A stack of two layers of electrons

Fermions with the Coulomb interaction fill parallel planes, each with density 1/(πr_s²) and a neutralizing background in that plane, with no tunnelling. In Hartree units, we bound the ground-state energy per particle, ε, for d = 4, 8 and 20.

Layer | Height z | Charge | r_s | Flavours | Principal masses
1 | 0 | −1 | 10 | 2 | 0.5, 4.5
2 | d | −1 | 8 | 6 | 1

Bounds on ε are rounded outwards (lower ones down, upper ones up). Gaps and the trial's gain come from the printed numbers.

A layer with ν flavours has kinetic energy at least t = 1/(ν m r_s²), and its Fermi sea has the exchange energy −8/(3π√ν r_s), with m the masses' geometric mean and exchange reduced by the ellipse. From above, each layer is independently a sea, a polarized sea or a crystal (a polarized determinant of Gaussians on a triangular lattice). Let x be its share of the particles.

Layer | Share x | t | Exchange | Best state | Kinetic | Potential
1 | 16/41 | 0.0033333 | −0.0558 | crystal | 0.01595 | −0.09433
2 | 25/41 | 0.0026042 | −0.0433 | crystal | 0.02243 | −0.11791
So Σxt = 0.0028887 and ε ≤ −0.0888.

From below (Onsager, Lieb–Narnhofer), smear each charge of layer i, and its background, over a ball of radius Rᵢ, and let zᵢⱼ be the layers' distances. By Newton's theorem that can only lower repulsion. The smeared energy is positive, once the self-energies 3x/(5R) are added. A sheet's potential is −2πn|z|, so unsmearing the backgrounds costs xᵢ⟨|zᵢⱼ + h − h′| − zᵢⱼ⟩/r_s,j² for each ordered pair of layers, h and h′ being heights in their balls. Within a layer that's 18xR/(35r_s²). For hollow shells 3/5 and 18/35 become 1/2 and 2/3.

d = 4 | 1 | 2
R | 7.4 | 7.2
R/r_s | 0.74 | 0.90
self-energy | 0.0316414 | 0.0508130
own background | 0.0148516 | 0.0352787
The overlap 1–2 (7.4 + 7.2 > 4) costs 0.0122043. So ε ≥ 0.0028887 − 0.0824544 − 0.0501303 − 0.0122043, which certifies −0.1420.

d = 8 | 1 | 2
R | 8.8 | 7.9
R/r_s | 0.88 | 0.99
self-energy | 0.0266075 | 0.0463106
own background | 0.0176613 | 0.0387086
The overlap 1–2 (8.8 + 7.9 > 8) costs 0.0031957. So ε ≥ 0.0028887 − 0.0729181 − 0.0563699 − 0.0031957, which certifies −0.1296.

d = 20 | 1 | 2
R | 10.8 | 8.6
R/r_s | 1.1 | 1.1
self-energy | 0.0216802 | 0.0425411
own background | 0.0216753 | 0.0421385
No two layers' balls overlap. So ε ≥ 0.0028887 − 0.0642213 − 0.0638138, which certifies −0.1252.

ε ≥ | d = 4 | d = 8 | d = 20
equal shells | −0.1486 (R = 5.8) | −0.1353 (R = 6.5) | −0.1310 (R = 7.5)
unequal shells | −0.1485 | −0.1351 | −0.1302
unequal balls | −0.1420 | −0.1296 | −0.1252
best gap/0.0917, the trial's gain over Σxt | 58% | 44% | 40%